8 repelling beads joined by 10 springs

Classical beads a to h move in a plane. Each of the springs ab, bc, bf, cd, cg, ch, de, df, fg, fh has the energy r²/2, and each of the 28 pairs of beads adds −ln r, r being their distance. Springs can cross. Enclose the lowest energy E₀.

Bounds are rounded outwards (lower ones down, upper ones up), the best c down, and energies in other dimensions up. Unless stated otherwise, gaps come from the printed bounds.

For any w > 0, −ln r ≥ m(w) − wr²/2 with m = (1 + ln w)/2, and equality at w = 1/r². Giving each pair a weight w leaves Σ m(w) plus a quadratic form in the positions, with the matrix Ω = L − L(w), where L is the springs' graph Laplacian and L(w) that of the weights. So Ω ⪰ 0 proves E₀ ≥ Σ m(w).

Equal weights. The degrees are 1, 3, 4, 3, 1, 4, 2, 2, and det(λ − L) = λ(λ − 2)(λ − 4)(λ² − 4λ + 2)(λ³ − 10λ² + 26λ − 16). Its lowest nonzero root, 0.5858, must cover the eigenvalue 8w of L(w), so w = 0.07322 (rounded down) and E₀ ≥ −22.61.

Paths. There are 10, 11, 6, 1 pairs at graph distances D = 1, 2, 3, 4. Try w = c/D². By Cauchy–Schwarz a pair's r² is at most D times the sum of r² along a shortest path, so it loads each spring there by c/D, shared equally among such paths. The loads, divided by c, are
ab de: 1 + 2/2 + 3/3 + 1/4 = 3.25
bc bf cd df: 1 + (11/4)/2 + 2/3 + (1/2)/4 = 3.1667
cg ch fg fh: 1 + (7/4)/2 + 1/3 = 2.2083
Loads up to 1 keep Ω ⪰ 0, so c ≈ 0.3077. The unrounded c gives m ≈ −0.0893, −0.7825, −1.1879, −1.4756 and E₀ ≥ −18.11. Testing Ω directly allows c = 0.3553, for −16.09.

Free weights. E is convex in the Gram matrix of the beads, so its minimum in 7 dimensions is easy to find, and its unrounded distances give the best w, here rounded down.
pairs | D | r | w | m | r in 2D
ab de | 1 | 1.867 | 0.286 | −0.1259 | 1.88
bc bf cd df | 1 | 1.834 | 0.297 | −0.1070 | 1.46–2.21
cg ch fg fh | 1 | 1.376 | 0.528 | 0.1807 | 1.32
ac af ce ef | 2 | 3.669 | 0.0742 | −0.8005 | 3.34–4.08
bd | 2 | 3.271 | 0.0934 | −0.6854 | 3.67
bg bh dg dh | 2 | 2.427 | 0.169 | −0.3889 | 2.23
cf | 2 | 0.953 | 1.1 | 0.5477 | 0.74
gh | 2 | 2.027 | 0.243 | −0.2073 | 2.53
ad be | 3 | 5.057 | 0.039 | −1.1221 | 5.55
ag ah eg eh | 3 | 4.131 | 0.0586 | −0.9185 | 3.92
ae | 4 | 6.754 | 0.0219 | −1.4106 | 7.42
Ω has the diagonal 0.388, 1.65, 1.102, 1.65, 0.388, 1.102, 0.246, 0.246, and exact elimination finds only the positive pivots 0.388, 0.334, 0.127, 0.109, 0.001, 0.003, 0.001. So E₀ ≥ −12.39. Weights of 14 digits (<0.01 s) give −12.37, and with the best of 150 descents in 2D,
−12.37 ≤ E₀ ≤ −11.96.

Relative to the spring energy, which the virial theorem fixes at 14, the gap is 76% with equal weights, 44% with paths, 30% with the best c and 2.9% with free weights. The relaxed optimum spans 4 dimensions (numerically), with Σx² = 28.2, 5.10, 2.05, 0.454 along its principal axes. The trial has Σx² = 34.6, 3.19. Of the gap, from unrounded values, 0.6% is the quadratic form Ω, and the tangents lose 99.4%, led by the rows of bc (40.9%), gh (13.9%) and cf (12.9%). The best energies found in 1D (−9.98) and in 3D (−12.23) obey the same bound.